Bose–Hubbard model on the square–octagon lattice at filling 1/2

Each site of the infinite square–octagon lattice (the 4.8.8 tiling, whose squares are joined by link bonds) holds any number of bosons, n = b†b. A site has 2 square bonds and 1 link bond.
H = −Σ_square K_ij − ¼ Σ_link K_ij + Σ u_i, with K_ij = b_i†b_j + h.c. and u = 3n(n − 1).
Bound e, the lowest energy per site at mean density ⟨n⟩ = 1/2.

Bounds and percentage ranges are rounded outwards (lower ends down, upper ends up). Gaps and other percentages come from the printed numbers.

Anderson's bound writes H as a sum of overlapping cluster Hamiltonians h, each at least its lowest level. A chemical potential handles the density: replacing u by v = u + 0.2n shifts e by 0.1. Each h conserves N = Σ n, so small N can be diagonalized (levels at or near the minimum are rounded down, to certified floors). For the tail of large N, h is bounded by a sum of one-site floors, since ±K_ij ≤ n_i + n_j.
A square bond has h = −K₁₂ + (4/9)(v₁ + v₂). On |1, 1⟩, |2, 0⟩ (symmetrized) it is [8/45, −2; −2, 128/45]. For N = 0…2 the lowest levels are 0, −0.9112, −0.893. For whole n the floor is (4/3)n² − (101/45)n ≥ 2n − 142/45 on each end, so h ≥ 2N − 284/45, which is at least −0.3112 from N = 3 on.
A link bond has 1/4 times the h of a square bond.
So e ≥ −0.1 − 0.9112 + 1/2 × (−0.2278) ≥ −1.126.

For the star of bonds around a site, let h be 0.56u + 0.57n at the centre, plus the mean of 0.42u + 0.56n − K over its 2 square neighbours, plus 0.02u + 0.1n − 0.125K for its link neighbour. For N = 0…7 the lowest levels are 0, −0.312, −0.3147, −0.229, −0.041, 0.245, 0.625, 1.1. For whole n the floor is 1.68n² − 2.235n ≥ 0.6n − 1.155 on the centre, 0.63n² − 0.85n ≥ 0.6n − 0.82 on each of 2 tips and 0.06n² − 0.085n ≥ 0.6n − 1.95 on one tip, so h ≥ 0.6N − 4.745, which is at least 0.055 from N = 8 on. The stars add up to H with u replaced by u + 1.23n, so e ≥ −0.615 − 0.3147 ≥ −0.930.

Trial states bound e from above. The best Gutzwiller product of one-site states that was found has probabilities P(0), P(1), … ≈ 0.527, 0.447, 0.026, <0.001, … with |⟨b⟩| = 0.64. From its unrounded amplitudes, on-site energy 0.1619 and hopping −0.9296 give e ≤ −0.767. Products of clusters of 2 sites, holding 1/2 of the square bonds, give −0.793. Those of 4 sites, holding all the square bonds, give −0.848.

In the table, a cluster's bonds first have equal weights within a class, each with its share of its ends. Then each u, n and bond gets its own weight. The chemical potential is optimized for every entry. Sectors up to the listed N (lower for a row's smaller clusters) are certified one by one, on symmetric states, which hold the lowest level by Perron–Frobenius. A double star is a bond and every bond that touches it. 'With all neighbours' adds every adjacent site, and all bonds among them. A ball of radius 2 has the sites within two steps of one, and their bonds. An asterisk means that the tail's floor is reached, so a higher N could do better. Gaps from the reweighted bounds to −0.848 are relative to T = 0.959, the size of the hopping energy in the cluster product.
clusters | sites | N ≤ | states in the largest sector | e ≥ (equal) | e ≥ (reweighted) | gap | seconds
bonds | 2, 2 | 24 | 13 | −1.126 | −1.126 | 29% | 0.2
stars | 4 | 8 | 95 | −0.932 | −0.930 | 8.6% | 0.2
4-rings + link bonds | 4, 2 | 6 | 16 | −0.957 | −0.949 | 11% | 0.07
double stars | 6, 6 | 11 | 2184 | −0.907 | −0.893 | 4.7% | 1
bonds with all neighbours | 6, 6 | 11 | 2184 | −0.900 | −0.889 | 4.3% | 1
4-rings with all neighbours | 8 | 17 | 45342 | −0.880 | −0.879 | 3.2% | 19
balls of radius 2 | 9 | 16 | 227007 | −0.886 | −0.876* | 2.9% | 300

For the balls of radius 2, leaving the weights of n, of u or of the bonds unoptimized gives −0.882, −0.881 or −0.884. With all weights free, also making equivalent sites agree on every P(n) up to n = 4 adds nothing visible. Thus −0.876 ≤ e ≤ −0.848, and the Gutzwiller bound is too high by 8.4% to 12% of T.

With the hopping scaled by s, using reweighted bonds with all neighbours:
s | e ≥ | Gutzwiller e ≤ | its largest |⟨b⟩|
1/4 | −0.196 | −0.154 | 0.55
1/2 | −0.413 | −0.336 | 0.59
3/4 | −0.645 | −0.542 | 0.62
5/4 | −1.141 | −1.005 | 0.66
3/2 | −1.398 | −1.253 | 0.67
2 | −1.926 | −1.765 | 0.68
As e is concave in s, the true hopping energy at s = 1 is at least (−1.926 + 0.848)/1 = −1.078 and at most (−0.848 + 0.413)/0.5 = −0.87.